Order of two Bloch levels at Γ in a tetragonal lattice with space group P4̄c2

A particle in the infinite continuum has H = −∇² + V, with

V = 0.6 C₁ + 2 C₂ − 0.8 C₃
C₁ = cos x + cos y
C₂ = sin x sin y sin z
C₃ = sin 2x sin y cos z − sin x sin 2y cos z

The coordinates are the phases bᵢ·r of the cell's reciprocal basis, so ∇² = ∂x² + ∂y² + 1.5∂z², with energies in units of ħ²b₁²/2m. Reciprocal vectors G = (h, j, l) have integer entries, and |G|² = h² + j² + 1.5l².

At Bloch vector k = (0, 0, 0), sector A is even under (x, y, z) → (−x, y, z + π), and odd under (−y, −x, −z + π). Sector B is even under (x, −y, z + π), and odd under (−x, y, z + π). Bound their lowest levels, E_A and E_B, and Δ = E_B − E_A.

Bounds are rounded outwards (lower ones down, upper ones up), and each term in a sum's upper bound is rounded up. Percentages and bounds on Δ come from the printed numbers.

Term by term V ≥ −(0.6×2 + 2×1 + 0.8×2) = −4.8, and subdividing the cell proves V ≥ v = −2.19.

Sector A has symmetrized waves of kinetic energy 1, 3.5, 4, …, of which six are needed.

function | kinetic energy t | mean square
f₁ = cos x − cos y | 1 | 1
f₂ = sin x sin y cos z | 3.5 | 1/8
f₃ = cos 2x − cos 2y | 4 | 1
f₄ = sin 2x sin y sin z − sin x sin 2y sin z | 6.5 | 1/4
f₅ = sin 2x sin 2y cos z | 9.5 | 1/8
f₆ = sin 3x sin y cos z + sin x sin 3y cos z | 11.5 | 1/4

C₁f₁ = (1/2) f₃
C₂f₁ = (1/2) f₄
C₃f₁ = f₂ − f₅ + (1/2) f₆
Vf₁ = −0.8 f₂ + 0.3 f₃ + f₄ + 0.8 f₅ − 0.4 f₆

So f₁ has energy θ = 1, and squared couplings (after normalization) w₂ = 0.8²/8 = 0.08, w₃ = 0.3² = 0.09, w₄ = 1²/4 = 0.25, w₅ = 0.8²/8 = 0.08 and w₆ = 0.4²/4 = 0.04. Orthogonal to f₁, H ≥ t + v ≥ 3.5 − 2.19 = 1.31. By the Schur complement, any E below 1.31 with Σ w/(t + v − E) ≤ θ − E is a lower bound. At E = 0.69 the sum is 0.08/0.62 + 0.09/1.12 + 0.25/3.62 + 0.08/6.62 + 0.04/8.62 ≤ 0.130 + 0.081 + 0.070 + 0.013 + 0.005 = 0.299, and θ − E = 0.31, so E_A ≥ 0.69. Temple's inequality, with variance Σw = 0.54 and the second level at least 1.31, gives 1 − 0.54/0.31 ≥ −0.75. V averages 0 in f₄, so f₁ + u f₄ has energy (1 + 0.5 u + 1.625 u²)/(1 + 0.25 u²), and u = −0.18 gives E_A ≤ 0.96.

Sector B starts at t = 1, 2, 2.5, …, of which nine are needed.

function | t | mean square
g₁ = sin x | 1 | 1/2
g₂ = sin x cos y | 2 | 1/4
g₃ = sin y sin z | 2.5 | 1/4
g₄ = cos x sin y cos z | 3.5 | 1/8
g₅ = sin 2x | 4 | 1/2
g₆ = sin 2y cos z | 5.5 | 1/4
g₇ = cos 2x sin y sin z | 6.5 | 1/8
g₈ = cos 2x sin 2y cos z | 9.5 | 1/8
g₉ = cos 3x sin y cos z | 11.5 | 1/8

C₁g₁ = g₂ + (1/2) g₅
C₂g₁ = (1/2) g₃ − (1/2) g₇
C₃g₁ = (1/2) g₄ − (1/2) g₆ + (1/2) g₈ − (1/2) g₉
Vg₁ = 0.6 g₂ + g₃ − 0.4 g₄ + 0.3 g₅ + 0.4 g₆ − g₇ − 0.4 g₈ + 0.4 g₉

Here θ = 1, and w₂ = 0.6²/2 = 0.18, w₃ = 1²/2 = 0.5, w₄ = 0.4²/4 = 0.04, w₅ = 0.3² = 0.09, w₆ = 0.4²/2 = 0.08, w₇ = 1²/4 = 0.25, w₈ = 0.4²/4 = 0.04 and w₉ = 0.4²/4 = 0.04. E must stay below 2 − 2.19 = −0.19. At E = −0.47 the sum is 0.18/0.28 + 0.5/0.78 + 0.04/1.78 + 0.09/2.28 + 0.08/3.78 + 0.25/4.78 + 0.04/7.78 + 0.04/9.78 ≤ 0.643 + 0.642 + 0.023 + 0.040 + 0.022 + 0.053 + 0.006 + 0.005 = 1.434, and θ − E = 1.47, so E_B ≥ −0.47. Temple fails, as −0.19 ≤ θ. V averages 0 in g₃, so g₁ + u g₃ has energy (1 + u + 1.25 u²)/(1 + 0.5 u²), and u = −0.56 gives E_B ≤ 0.72.

So far −1.43 ≤ Δ ≤ 0.03, which leaves the order open. Now let P project on a sector's n functions of least kinetic energy, listed above or not. Ritz's upper bound ignores the rest. Schur's lower bound keeps the couplings to them, but lowers V to −2.19 among them. Aronszajn's lowers W = V + 2.19 ≥ 0 to WP(PWP)⁻¹PW, and also bounds the second level, which Temple's inequality needs.

sector | n | Ritz (upper) | Schur | Aronszajn | Temple | (upper − best lower)/splitting | time
A | 1 | 1.00 | 0.70 | 0.73 | −0.28 | 68% | 4 ms
A | 3 | 0.940 | 0.846 | 0.850 | 0.724 | 23% | 4 ms
A | 7 | 0.892 | 0.872 | 0.873 | 0.834 | 4.8% | 4 ms
A | 17 | 0.8818 | 0.8757 | 0.8759 | 0.8599 | 1.5% | 6 ms
A | 38 | 0.877063 | 0.877001 | 0.877002 | 0.876531 | 0.015% | 9 ms
A | 85 | 0.87700752 | 0.87700727 | 0.87700727 | 0.87700423 | 6.3×10⁻⁵% | 18 ms
B | 1 | 1.00 | −0.47 | −0.28 | no bound | 325% | 4 ms
B | 4 | 0.61 | 0.37 | 0.41 | −0.34 | 51% | 5 ms
B | 9 | 0.56 | 0.44 | 0.45 | 0.18 | 28% | 5 ms
B | 20 | 0.496 | 0.479 | 0.480 | 0.397 | 4.1% | 7 ms
B | 47 | 0.48353 | 0.48272 | 0.48274 | 0.47500 | 0.20% | 12 ms
B | 104 | 0.482838 | 0.482826 | 0.482826 | 0.482621 | 0.0030% | 31 ms
B | 230 | 0.48282737 | 0.48282733 | 0.48282732 | 0.48282634 | 1.0×10⁻⁵% | 0.1 s

Hence −0.39418019 ≤ Δ ≤ −0.39417990, and B is lower. Among all the levels at this k (uncertified), E_A is band 6 and E_B is shared by bands 2 and 3.

First-order perturbation theory gives Δ = 0, missing the splitting. Second order gives 1 − 0.08/2.5 − 0.09/3 − 0.25/5.5 − 0.08/8.5 − 0.04/10.5 ≈ 0.87932 for A, which is provably too high, by about 0.59% of |Δ|. For B it gives 1 − 0.18/1 − 0.5/1.5 − 0.04/2.5 − 0.09/3 − 0.08/4.5 − 0.25/5.5 − 0.04/8.5 − 0.04/10.5 ≈ 0.36892, which is provably too low, by about 29% of |Δ|.

Against E_B ≈ 0.4828, at n = 9 the Ritz value, 0.5578, is 0.0750 too high and the Schur bound, 0.4445, is 0.0383 too low. The omitted part of the state has mean kinetic energy 6.6 and mean potential −0.4 (uncertified), where the bound assumes −2.19. Giving every omitted function the least of their kinetic energies, 5.5, makes the Schur bound 0.4000, which multiplies its error by 2.2. Using the floor −4.8 instead makes the Schur bound 0.1522, which multiplies its error by 8.6.